Anharmonic zero-point energy of H₂Se

In dimensionless normal coordinates q ∈ ℝ³, without rotational and Coriolis terms, model H₂Se by H = Σωᵢ(pᵢ² + qᵢ²)/2 + V₃ + V₄ + 0.3Σqᵢ⁶, with pᵢ = −i∂ᵢ. In cm⁻¹, ω₁ = 2425 (Se–H stretch), ω₂ = 2415 (Se–H stretch) and ω₃ = 1063 (bend), and

V₃ = −505q₁²q₂ + 31q₁²q₃ − 167q₂³ + 68q₂q₃²,
V₄ = 16q₁⁴ + 91q₁²q₂² − 42q₁²q₃² + 15q₂⁴ − 34q₂²q₃² − 0.69q₃⁴.

These are the leading terms, rounded, of a fit to B3LYP/def2-TZVPP gradients, and the sextic wall is added by hand. Bound the lowest eigenvalue E. All claims are about this model, not about experiment.

Bounds, including any figure marked "at least", are rounded outwards (lower ones down, upper ones up), and the threshold for t is rounded up. Widths and percentages come from the printed numbers.

The wall is needed. Without it, the potential along q = t(0, 0, 1) is 531.5t² − 0.69t⁴, negative beyond t = 27.8, so a wave packet moved out there has arbitrarily low energy.

The harmonic ground state has energy 2951.5, plus ¾(16 + 15 − 0.69) + ¼(91 − 42 − 34) = 26.4825 from V₄ and 1.6875 from the wall. So E ≤ 2979.67. At second order, V₃'s mean slopes lower this by 469²/4830 + 15.5²/2126 = 45.65, and its three-quantum states by 11.96 (8.78 from q₁²q₂). The result, 2922.06, is no bound.

For polynomials Wᵢ(q), ‖(∂ᵢ + Wᵢ)ψ‖² ≥ 0 says that pᵢ² ≥ ∂ᵢWᵢ − Wᵢ². So E ≥ L if the potential plus Σωᵢ(∂ᵢWᵢ − Wᵢ²)/2 − L is a sum of squares. A semidefinite program finds W and Gram matrices of sizes 13 and 7, which are then made exact and checked. The slack is the distance from L to the best upper bound, 2924.98, relative to the 54.7 by which the harmonic state lies above that.

terms in Wᵢ | coefficients | L | slack | time
linear | 7 | 1953.4 | 1780% | 100 ms
linear, and qᵢ², qᵢ³ | 12 | 2636.3 | 528% | 80 ms
any quadratic (without qᵢ³) | 17 | 2714.6 | 385% | 100 ms
cubic in qᵢ and one other mode | 30 | 2914.8 | 19% | 100 ms
any cubic | 33 | 2914.8 | 19% | 100 ms

Ritz's method gives E ≤ 2935.56 with up to 2 quanta (10 states), 2925.07 with up to 4 quanta (35 states), 2924.99 with up to 6 quanta (84 states) and 2924.98 with up to 14 quanta (680 states).

The last certificate's largest terms are

W₁ ≈ 0.998q₁ − 0.136q₁q₂ − 0.009q₁q₃² + 0.006q₁q₃ + 0.006q₁q₂²
W₂ ≈ 0.996q₂ − 0.13 − 0.068q₂² − 0.065q₁² + 0.013q₃²
W₃ ≈ 0.986q₃ + 0.033q₂q₃ − 0.018q₁²q₃ − 0.018q₂²q₃ + 0.015q₁²

To first order, −505q₁²q₂ calls for 2·(−505)/7265 = −0.14 as the coefficient of q₁q₂ in W₁; the optimum has −0.14. The dual program is a relaxation: it minimizes the energy over moments of q that obey just these inequalities. The next table gives the fall in L when one Wᵢ alone is kept linear, and uncertified moments for linear W / cubic W / the best Ritz state.

mode | loss | ⟨q⟩ | ⟨q²⟩ | ⟨q⁴⟩
1 (2425) | 230 | 0 | 0.800 / 0.517 / 0.512 | 17.90 / 0.62 / 0.79
2 (2415) | 170 | 0.062 / 0.194 / 0.190 | 0.637 / 0.554 / 0.547 | 10.67 / 0.75 / 0.92
3 (1063) | 1.1 | −0.058 / −0.016 / −0.016 | 1.138 / 0.514 / 0.514 | 34.11 / 0.80 / 0.79

Of the first row's slack, the second row (one-mode terms) removes 70%, and the fourth (those and pairs of modes) 99.0%. For this model of H₂Se, 2914.8 ≤ E ≤ 2924.98, a width of 0.35% of E. The harmonic value 2951.5 is too high by at least 26, and the second-order one is not excluded. With the wall raised from 0.3, the same methods give [2921.1, 2929.0] (width 7.9) at 0.9 and [2931, 2943] (width 12) at 3.

Gaps and ratios use the printed bounds unless stated. Intermediate decimals and uncertified values are each rounded from full precision. The final lower bound is the row 'any cubic', and needs its whole certificate, not just the terms printed.